Ising model on the lattice of corner-sharing octahedra, with J₁, J₂, J₂′ and h

The infinite lattice of corner-sharing octahedra consists of the integer points (x, y, z) with exactly one odd coordinate, with metric R² = x² + y² + z². Each site has a spin σ = ±1, and H = Σ J σᵢσⱼ − Σ h σᵢ, counting each pair once, with couplings labelled by symmetry class.

class | R² | example | pairs per site
1 | 2 | (1,0,0) to (0,1,0) | 4
2 | 4 | (0,1,0) to (2,1,0), ends share 2 class-1 neighbours | 2
2′ | 4 | (−1,0,0) to (1,0,0), ends share 4 class-1 neighbours | 1

Bound the ground-state energy per site, E₀, for (J₁, J₂, J₂′, h) = (4, 2, −1, 25), (3, 2, −1, 2), (5, 1, 1, 1), (4, 3, 1, 21), (8, −2, 4, 1) and (20, −4, 11, 162).

With spatial averages M = ⟨σ⟩ and C = ⟨σᵢσⱼ⟩, the energy per site is E = 4J₁C₁ + 2J₂C₂ + J₂′C₂′ − hM. An inequality that holds in every state of a small cluster can be averaged over all the cluster's symmetry images. That makes it a linear constraint on these moments in any configuration, periodic or not. Below, a, b, c, … are the values on a cluster's sites, in order, and brackets give the classes of their pairs. Each step adds a constraint that the last optimum violates, and minimizes E again. The steps were picked from a wider search, with the final certificate known.

For (4, 2, −1, 25), E = −25M + 16C₁ + 4C₂ − C₂′. Term by term, E ≥ −46 at the moments (M, C₁, C₂, C₂′) = (1, −1, −1, 1).
On the pair a (1,0,0), b (0,1,0) [in class 1], L₁ = ⟨(1−a)(1−b)⟩ = 1 − 2M + C₁ ≥ 0. It was −2 at the last optimum; now linear programming gives E ≥ −21 at (0, −1, −1, 1).
On the equilateral triangle a (1,0,0), b (0,1,0), c (0,0,1) [all pairs in class 1], ⟨(a+b+c)²⟩ = 3 + 6C₁ ≥ 1, as the sum is odd, so L₂ = 1 + 3C₁ ≥ 0. It was −2; now E ≥ −56/3 at (1/3, −1/3, −1, 1).
On (0,1,0), (2,1,0) [in class 2], L₃ = ⟨(1−a)(1−b)⟩ = 1 − 2M + C₂ ≥ 0. It was −2/3; now E ≥ −16 at (1/3, −1/3, −1/3, 1).
On the square a (1,0,0), b (0,1,0), c (2,1,0), d (1,2,0) [ab, ac, bd, cd in class 1; ad, bc in 2], ⟨(a+b+c+d−1)²⟩ = 5 − 8M + 8C₁ + 4C₂ ≥ 1, so L₄ = 1 − 2M + 2C₁ + C₂ ≥ 0. It was −2/3; now E ≥ −27/2 at (1/2, 0, 0, 1).
The certificate is E + 27/2 = (17/2)L₁ + (1/4)L₃ + (15/4)L₄ + (1 − C₂′), in which no term is negative. From above, a search of periodic cells suggests σ = −1 only at (2,1,0), (2,3,0), (0,0,1), (1,2,2), (3,2,2), (0,0,3), with periods (4,0,0), (0,4,0), (0,0,4) (24-site cell). Per cell 48 of 96, 24 of 48 and 0 of 24 pairs are antiparallel, which matches the optimum, so E₀ = −27/2.
Relative to the ordering energy (a uniformly random configuration’s energy minus this one’s), 27/2, the gap went 241%, 56%, 38%, 19%, 0, and dropping one constraint reopens it to 63% (L₁), 3.7% (L₃) or 19% (L₄). For general couplings the multipliers are (h − 4J₂)/2 on L₁, (4J₂ + h − 8J₁)/4 on L₃, (8J₁ + 4J₂ − h)/4 on L₄ and −J₂′ on (1 − C₂′). Varying J₂′ alone, the proof holds for J₂′ ≤ 0. Above 0 the structure is beaten by σ = −1 only at (0,0,−1), (2,1,0), (0,3,0), (0,0,1), (1,2,2), (3,2,2), with periods (4,0,0), (2,4,0), (2,0,4) (24-site cell), with moments (1/2, 0, 0, 2/3).

For (3, 2, −1, 2), E = −2M + 12C₁ + 4C₂ − C₂′. With L₁ to L₄, E ≥ −25/3 at (−1/3, −1/3, −1, 1).
On (1,0,0), (0,1,0), (2,1,0) [ab, ac in 1; bc in 2], (a+b+c)² ≥ 1 gives L₅ = 1 + 2C₁ + C₂ ≥ 0. It was −2/3; now E ≥ −19/3 at (0, −1/3, −1/3, 1).
The certificate is E + 19/3 = (4/3)L₂ + L₄ + 3L₅ + (1 − C₂′). Take σ = −1 only at (0,1,0), (1,2,0), (0,3,0), (0,0,1), (1,2,2), (0,0,3), with periods (2,0,2), (2,0,−2), (0,4,0) (12-site cell). Per cell 32 of 48, 16 of 24 and 0 of 12 pairs are antiparallel, which matches the optimum, so E₀ = −19/3.
Relative to the ordering energy, 19/3, the gap went 32%, 0, and dropping one constraint reopens it to 42% (L₂), 11% (L₄) or 32% (L₅). The simpler choice of σ = −1 only where 2x + z ≡ 0 mod 4 (6-site cell) has moments (1/3, −1/3, 1/3, 1), so the certificate's nonzero term is L₅ = 2/3, and it lies 3·(2/3) = 2 above the lower bound.

For (5, 1, 1, 1), E = −M + 20C₁ + 2C₂ + C₂′. With L₁ to L₅, E ≥ −25/3 at (0, −1/3, −1/3, −1).
On (−1,0,0), (1,0,0), (0,1,0) [ac, bc in 1; ab in 2′], (a+b+c)² ≥ 1 gives L₆ = 1 + 2C₁ + C₂′ ≥ 0. It was −2/3; now E ≥ −23/3 at (0, −1/3, −1/3, −1/3).
On a (0,−1,0), b (−1,0,0), c (1,0,0), d (0,1,0), e (0,0,1) [ab, ac, ae, bd, be, cd, ce, de in 1; ad, bc in 2′], ⟨(a+b+c+d+e)²⟩ = 5 + 16C₁ + 4C₂′ ≥ 1, so L₇ = 1 + 4C₁ + C₂′ ≥ 0. It was −2/3; now E ≥ −7 at (0, −1/3, −1/3, 1/3).
The certificate is E + 7 = 4L₂ + (1/2)L₄ + (3/2)L₅ + L₇. Take σ = −1 only at (0,1,0), (1,2,0), (0,0,1), (1,2,2), (0,3,2), (0,0,3), with periods (2,0,2), (2,0,−2), (0,4,0) (12-site cell). Per cell 32 of 48, 16 of 24 and 4 of 12 pairs are antiparallel, which matches the optimum, so E₀ = −7.
Relative to the ordering energy, 7, the gap went 19%, 9.5%, 0, and dropping one constraint reopens it to 29% (L₂), 4.8% (L₄), 14% (L₅) or 9.5% (L₇). For general couplings the multipliers are (4J₁ − 4J₂ − 4J₂′)/3 on L₂, h/2 on L₄, (4J₂ − h)/2 on L₅ and J₂′ on L₇. Varying h alone, the proof holds for 0 ≤ h ≤ 4.

For (4, 3, 1, 21), E = −21M + 16C₁ + 6C₂ + C₂′. With L₁ to L₇, E ≥ −23/2 at (1/2, 0, 0, −1).
On (−1,0,0), (1,0,0) [in class 2′], L₈ = ⟨(1−a)(1−b)⟩ = 1 − 2M + C₂′ ≥ 0. It was −1; now E ≥ −53/5 at (2/5, −1/5, 1/5, −1/5).
On the square a (0,−1,0), b (−1,0,0), c (1,0,0), d (0,1,0) [ab, ac, bd, cd in 1; ad, bc in 2′], ⟨(a+b+c+d−1)²⟩ = 5 − 8M + 8C₁ + 4C₂′ ≥ 1, so L₉ = 1 − 2M + 2C₁ + C₂′ ≥ 0. It was −2/5; now E ≥ −21/2 at (1/2, 0, 0, 0).
On the regular octahedron a (0,0,−1), b (0,−1,0), c (−1,0,0), d (1,0,0), e (0,1,0), f (0,0,1) [ab, ac, ad, ae, bc, bd, bf, ce, cf, de, df, ef in 1; af, be, cd in 2′], ⟨(a+b+c+d+e+f−3)²⟩ = 15 − 36M + 24C₁ + 6C₂′ ≥ 1, so L₁₀ = 7 − 18M + 12C₁ + 3C₂′ ≥ 0. It was −2; now E ≥ −59/6 at (1/2, 0, 0, 2/3).
The certificate is E + 59/6 = (3/2)L₁ + (3/4)L₃ + (21/4)L₄ + (1/3)L₁₀. Take σ = −1 only at (0,0,−1), (2,1,0), (0,3,0), (0,0,1), (1,2,2), (3,2,2), with periods (4,0,0), (2,4,0), (2,0,4) (24-site cell). Per cell 48 of 96, 24 of 48 and 4 of 24 pairs are antiparallel, which matches the optimum, so E₀ = −59/6.
Relative to the ordering energy, 59/6, the gap went 17%, 7.8%, 6.8%, 0, and dropping one constraint reopens it to 1.7% (L₁), 5.1% (L₃), 36% (L₄) or 6.8% (L₁₀). As M = 1/2 − (1/2)L₁ − (1/4)L₃ + (1/4)L₄, any configuration within ε of E₀ has 1/2 − (1/3)ε ≤ M ≤ 1/2 + (1/21)ε.

For (8, −2, 4, 1), E = −M + 32C₁ − 4C₂ + 4C₂′. With L₁ to L₁₀, E ≥ −122/9 at (2/9, −1/3, 1, 1/3).
On the sites of L₇, ⟨(a+b+c+d+2e−1)²⟩ = 9 − 12M + 24C₁ + 4C₂′ ≥ 1, so L₁₁ = 2 − 3M + 6C₁ + C₂′ ≥ 0. It was −1/3; now E ≥ −121/9 at (1/9, −1/3, 1, 1/3).
On the sites of L₁₀, ⟨(a+b+c+d+e+f−1)²⟩ = 7 − 12M + 24C₁ + 6C₂′ ≥ 1, so L₁₂ = 1 − 2M + 4C₁ + C₂′ ≥ 0. It was −2/9; now E ≥ −40/3 at (0, −1/3, 1, 1/3).
The certificate is E + 40/3 = (16/3)L₂ + (7/2)L₇ + (1/2)L₁₂ + 4(1 − C₂). Take σ = −1 only at (0,1,0), (0,0,1), (0,1,2), with periods (2,0,0), (0,2,0), (0,0,4) (6-site cell). Per cell 16 of 24, 0 of 12 and 2 of 6 pairs are antiparallel, which matches the optimum, so E₀ = −40/3.
Relative to the ordering energy, 40/3, the gap went 1.7%, 0.83%, 0, and dropping one constraint reopens it to 20% (L₂), 18% (L₇) or 0.83% (L₁₂). The simpler choice of σ = −1 only where y ≡ 1 mod 2 (3-site cell) has moments (1/3, −1/3, 1, 1), so the certificate's nonzero term is L₇ = 2/3, and it lies (7/2)·(2/3) = 7/3 above the lower bound.

For (20, −4, 11, 162), E = −162M + 80C₁ − 8C₂ + 11C₂′. With L₁ to L₁₂, E ≥ −257/3 at (2/3, 1/3, 1, 1/3).
The certificate is E + 257/3 = 60L₁ + 6L₈ + (5/3)L₁₀ + 8(1 − C₂). Take σ = −1 only where z ≡ 1 mod 4 (6-site cell). Per cell 8 of 24, 0 of 12 and 2 of 6 pairs are antiparallel, which matches the optimum, so E₀ = −257/3.
Relative to the ordering energy, 257/3, dropping one constraint reopens the gap to 23% (L₁), 9.3% (L₈) or 3.9% (L₁₀). As C₁ = 1/3 − L₁ − (1/2)L₈ + (1/6)L₁₀, any configuration within ε of E₀ has 1/3 − (1/12)ε ≤ C₁ ≤ 1/3 + (1/10)ε.

The searches whose results were kept took 0.7 s.